A ring of 16 squares around 1/4 of a flux quantum

· A B C D
E F ○ G H
I J ○ K L
M N O P ·

A flux f = 1/4 threads the hole ○, and the lettered unit squares are field-free, with Neumann walls. Bound the lowest eigenvalue λ₁ of the continuum magnetic Laplacian.

Bounds, including those on the difference between two levels, are rounded outwards (lower ones down, upper ones up). Gaps and that difference come from the printed bounds.

For an upper bound, let ψ have constant modulus, and let its phase change only across the strips from the hole to the outside: B and O of length 1; EF, GH, IJ and KL of length 2. They add like resistors, to Σ1/length = 4, so λ₁ ≤ (π/2)²/(16×4) ≤ 0.0386.

From below, split ψ into its means on the squares and a remainder, which costs at least π². That gives 1/λ₁ ≤ 1/a + 1/π², where a is the lowest level of the squares' graph Laplacian, with the phase π/2 on NO. Less 0.0176, that matrix has these Gaussian pivots:

square | neighbours | diagonal | pivot
A | B F | 1.9824 | 1.982
B | A C | 1.9824 | 1.478
C | B D G | 2.9824 | 2.306
D | C H | 1.9824 | 1.549
E | F I | 1.9824 | 1.982
F | A E J | 2.9824 | 1.737
G | C H K | 2.9824 | 2.407
H | D G L | 2.9824 | 1.639
I | E J M | 2.9824 | 2.328
J | F I N | 2.9824 | 1.671
K | G L P | 2.9824 | 2.384
L | H K | 1.9824 | 0.622
M | I N | 1.9824 | 1.357
N | J M O | 2.9824 | 1.036
O | N P | 1.9824 | 1.017
P | K O | 1.9824 | 3.9×10⁻⁵

All 16 are positive, so a > 0.0176 and λ₁ ≥ 0.0175. On Crouzeix–Raviart triangles of diameter h:

h | edges | Liu's bound | linear Ritz | gap/Ritz | time
1 | 108 | 0.0196 | 0.0251 | 22% | 10 ms
1/2 | 408 | 0.0210 | 0.0232 | 9.5% | 20 ms
1/4 | 1584 | 0.02159 | 0.02245 | 3.8% | 50 ms
1/8 | 6240 | 0.02183 | 0.02218 | 1.6% | 0.2 s

Given Liu's bound on a higher level, Lehmann–Goerisch with quartic elements encloses two.

f | graph bound | given | λ₁ | λ₂ | strips' bound
1/16 | 0.00110 | λ₃ ≥ 0.554 | 0.001387 to 0.001388 | 0.2307 to 0.2308 | π²/4096 ≤ 0.00241
1/8 | 0.00442 | λ₃ ≥ 0.573 | 0.005539 to 0.005540 | 0.2174 to 0.2175 | π²/1024 ≤ 0.00964
1/4 | 0.0175 | λ₃ ≥ 0.637 | 0.02200 to 0.02201 | 0.1760 to 0.1761 | π²/256 ≤ 0.0386
3/8 | 0.0388 | λ₃ ≥ 0.722 | 0.04888 to 0.04890 | 0.1289 to 0.1290 | 9π²/1024 ≤ 0.0868
7/16 | 0.0522 | λ₃ ≥ 0.769 | 0.06595 to 0.06596 | 0.1062 to 0.1064 | 49π²/4096 ≤ 0.119
1/2 | 0.0672 | λ₃ ≥ 0.818 | 0.0851798 to 0.0851832 | 0.0851798 to 0.0851832 | π²/64 ≤ 0.155

At f = 1/2 they differ by at most 0.004%.